Two-dimensional H₂⁺ at a bond length of 5, odd in x: a short moment bootstrap, with its complete proof

An electron moves in the xz plane around two fixed nuclei on the z axis: A, of charge 1, at z = −2.5, and B, of charge 1, at z = 2.5. Its distances are a from A and b from B. E is the lowest level that is odd in x. In atomic units, without the constant Coulomb energy between A and B,
  H = −∇²/2 + V, with V = −1/a − 1/b.
A large variational calculation gives E ≈ −0.448349 (computed), and the continuum for this symmetry starts at 0. The task is to bound E from below without a basis set, by a proof that can be checked by hand.

The configurations are |a − b| ≤ 5 ≤ a + b. Let c = (a² + b² − 25)/(2ab), the cosine of the angle between the directions to A and B. The lowest state is unique and has no nodes beyond those that its symmetry forces, so it is χ times a function of a and b that is symmetric in a and b, where χ = x. As ∇²χ = 0, ∇²(χf) = χΔf, where Δf = ∇²f + 2∇χ·∇f/χ. Then
  |∇a|² = 1, |∇b|² = 1, ∇a·∇b = c, Δa = 3/a, Δb = 3/b.

Let ψ be the lowest state, ⟨X⟩ the mean of X with weight |ψ|², and g = ∇ ln(ψ/χ). For any function f, ⟨f(H − E)⟩ = 0, which after integrating by parts reads
  ⟨f|g|²/2 + f(V − E) − Δf/4⟩ = 0.
For any vector field Y, integrating by parts gives
  ⟨Y·g + div Y/2⟩ = 0,
where div includes the weight |χ|², so that div(h∇v) = ∇h·∇v + hΔv. Here Y and ∇f must stay bounded near the charges, have no jumps, and grow at most like a power, so that no boundary term is left. The bootstrap keeps a few of these identities, forgets that they come from a wave function, and allows any probability distribution of the configuration and of g that satisfies them. The bound is the lowest energy of any allowed distribution. An identity that this distribution already satisfies can't improve it alone. One that it violates may not either, if other distributions tie with it. To prove a bound, add the identities with multipliers, so that f and Y become sums. Completing the square in g gives
  ⟨f(V − E) − Δf/4 + div Y/2 − |Y|²/(2f)⟩ ≤ 0, provided that f ≥ 0.
So if the function in these brackets is nowhere negative with E₀ in place of E, then (E − E₀)⟨f⟩ ≥ 0, and E ≥ E₀. “Proved” means that this was verified rigorously for all configurations by Bernstein subdivision. Proved bounds are rounded outwards. Limits are for ε → 0⁺, and a vanishing probability can still add to a mean that is large there. The distributions are rounded, so they meet even the kept identities only to within about 3% of their terms.

Each round scans a list of 10 simple identities for single additions, taking each f with its matching Y. It also looks for groups, by adding all the identities up to some degree and, if they gain, dropping the least useful in turn. It sets aside additions that gain too little, are numerically doubtful, or would make more than 7 identities in all. Of the rest it keeps the one with the largest estimate of ln(old gap/new gap)/(n + 1), even if another has a better bound. Here n is the number of identities added, and the gap is to the computed E. Any other additions shown are picked afterwards, and only if their bounds are worse and don't nearly tie. The tests on the distributions also come afterwards, and play no part in the choice.

Start with (1) and (2):
  (1) f = 1: ⟨|g|²⟩/2 − ⟨1/a⟩ − ⟨1/b⟩ − E = 0.
  (2) Y = ∇a + ∇b: ⟨∇a·g⟩ + ⟨∇b·g⟩ + 3⟨1/a⟩/2 + 3⟨1/b⟩/2 = 0.
With f = 1 and Y = 0.667∇a + 0.667∇b, E ≥ −0.89 is proved.
The allowed distribution with the lowest energy is about this one (computed), which no wave function has:
  probability 1 at a = 7, b = 2 (on the axis, on the side of B), with g = −0.667∇a − 0.667∇b
  probability 1.1ε at a = 5 + ε, b = ε (at B), with g = −0.667∇a − 0.667∇b

Round 1. Some of the candidate identities, tested on this distribution with E = −0.89:
  (3) f = ab: ⟨ab|g|²⟩/2 − 3⟨a/b⟩/4 − 3⟨b/a⟩/4 − ⟨a⟩ − ⟨b⟩ − ⟨c⟩/2 − E⟨ab⟩ = 0.
    Here the left side is 12.5 − 6.8 − 0.2 − 7.0 − 2.0 − 0.5 + 12.5 ≈ 8.5.
  (4) Y = ab∇a + ab∇b: ⟨ab∇a·g⟩ + ⟨ab∇b·g⟩ + ⟨a(4 + c)⟩/2 + ⟨b(4 + c)⟩/2 = 0.
    Here the left side is −18.7 − 18.7 + 17.5 + 5.0 ≈ −14.9.
  (5) f = a + b: ⟨(a + b)|g|²⟩/2 − 3⟨1/a⟩/4 − 3⟨1/b⟩/4 − 2 − ⟨a/b⟩ − ⟨b/a⟩ − E⟨a + b⟩ = 0.
    Here the left side is 8.01 − 0.11 − 1.20 − 2.00 − 9.00 − 0.29 + 8.01 ≈ 3.42.
  (6) Y = a∇a + b∇b: ⟨a∇a·g⟩ + ⟨b∇b·g⟩ + 4 = 0.
    Here the left side is −9.34 − 2.67 + 4.00 ≈ −8.01.
  (7) Y = a∇b + b∇a: ⟨b∇a·g⟩ + ⟨a∇b·g⟩ + 3⟨a/b⟩/2 + 3⟨b/a⟩/2 + ⟨c⟩ = 0.
    Here the left side is −2.7 − 9.3 + 13.5 + 0.4 + 1.0 ≈ 2.9.
Adding identities to those kept so far would give (computed):
  (3) and (4): no gain (meaning under about 1% of what is left to gain)
  (5), (6) and (7): E ≥ −0.46
Keep (5), (6) and (7). Leaving one of them out would give, for example (computed):
  (5) and (6) alone: E ≥ −0.62
With none left out, the optimum is near f = 1 + 0.107a + 0.107b and Y = (0.437 − 0.0539a + 0.157b)∇a + (0.437 + 0.157a − 0.0539b)∇b.
The search goes on, and adds identities in two more rounds. A short proof is then sought for each round in turn, from the last back, and this is the latest round that gives one. The best bound proved along the way, by Bernstein subdivision, is E ≥ −0.4539, with f = 1 − 0.0954a − 0.0954b + 0.009a² + 0.009b² and Y = (0.3364 − 0.079a + 0.026b + 0.0057a²)∇a + (0.3364 + 0.026a − 0.079b + 0.0057b²)∇b.

No short proof is found for E₀ = −0.463 or −0.466, so settle for E₀ = −0.47. Try larger and larger scales for the multipliers, rounding them to whole numbers one at a time and optimizing the rest again. The shortest proof found has f = 70 + 8a + 8b and Y = (33 − 4a + 11b)∇a + (33 + 11a − 4b)∇b. Then
  Δf = 24/a + 24/b
  div Y = 99/a + 99/b − 32 + 33a/b + 33b/a + 22c
  |Y|² = (33 − 4a + 11b)² + (33 + 11a − 4b)² + 2c(33 + 11a − 4b)(33 − 4a + 11b)
  U = f(V − E₀) − Δf/4 + div Y/2 = −26.5/a − 26.5/b + 0.9 + 8.5a/b + 8.5b/a + 3.76a + 3.76b + 11c
No term of f is negative, so it remains to show that 2fU ≥ |Y|². Multiply by D = 25ab, which is positive:
  2DU = −6875 − 1325a − 1325b + 700a² + 45ab + 700b² + 188a²b + 188ab²
  D|Y|² = −680625 − 144375a − 144375b + 54725a² − 31175ab + 54725b² + 5775a³ + 17325a²b + 17325ab² + 5775b³ − 1100a⁴ + 6850a³b − 6600a²b² + 6850ab³ − 1100b⁴
  N = D(2fU − |Y|²) = 199375 − 3375a − 3375b − 16325a² + 13125ab − 16325b² − 175a³ + 1795a²b + 1795ab² − 175b³ + 1100a⁴ − 5346a³b + 9608a²b² − 5346ab³ + 1100b⁴
Using the symmetry, put a = 5/2 + 5v/2 + w and b = 5/2 − 5v/2 + w, with 0 ≤ v ≤ 1 and w ≥ 0. Then
  N = 154687.5 + 26125w − 593593.75v² + 46625w² − 217000v²w + 14400w³ + 878906.25v⁴ − 37600v²w² + 1116w⁴
Rounding each coefficient down gives N ≥ 100Q, where
  Q = 1500 + 260w − 6000v² + 460w² − 2200v²w + 140w³ + 8700v⁴ − 380v²w² + 11w⁴
    Its terms come closest to cancelling near v² = 0.52, w = 0.99, so try simple squares, including some that are small there, and choose among them by linear programming:
    = 20(22 + 7w + 10v²)(w − 2v²)² + 60(1 − 2v²)²(25 + w) + 20(1 − v²)(10w + w² + 40v⁴) + 140v⁴ + 11w⁴
In the final forms, every term is a product of squares and of factors that are nonnegative in the allowed ranges, so N ≥ 0 everywhere, and E ≥ −0.47.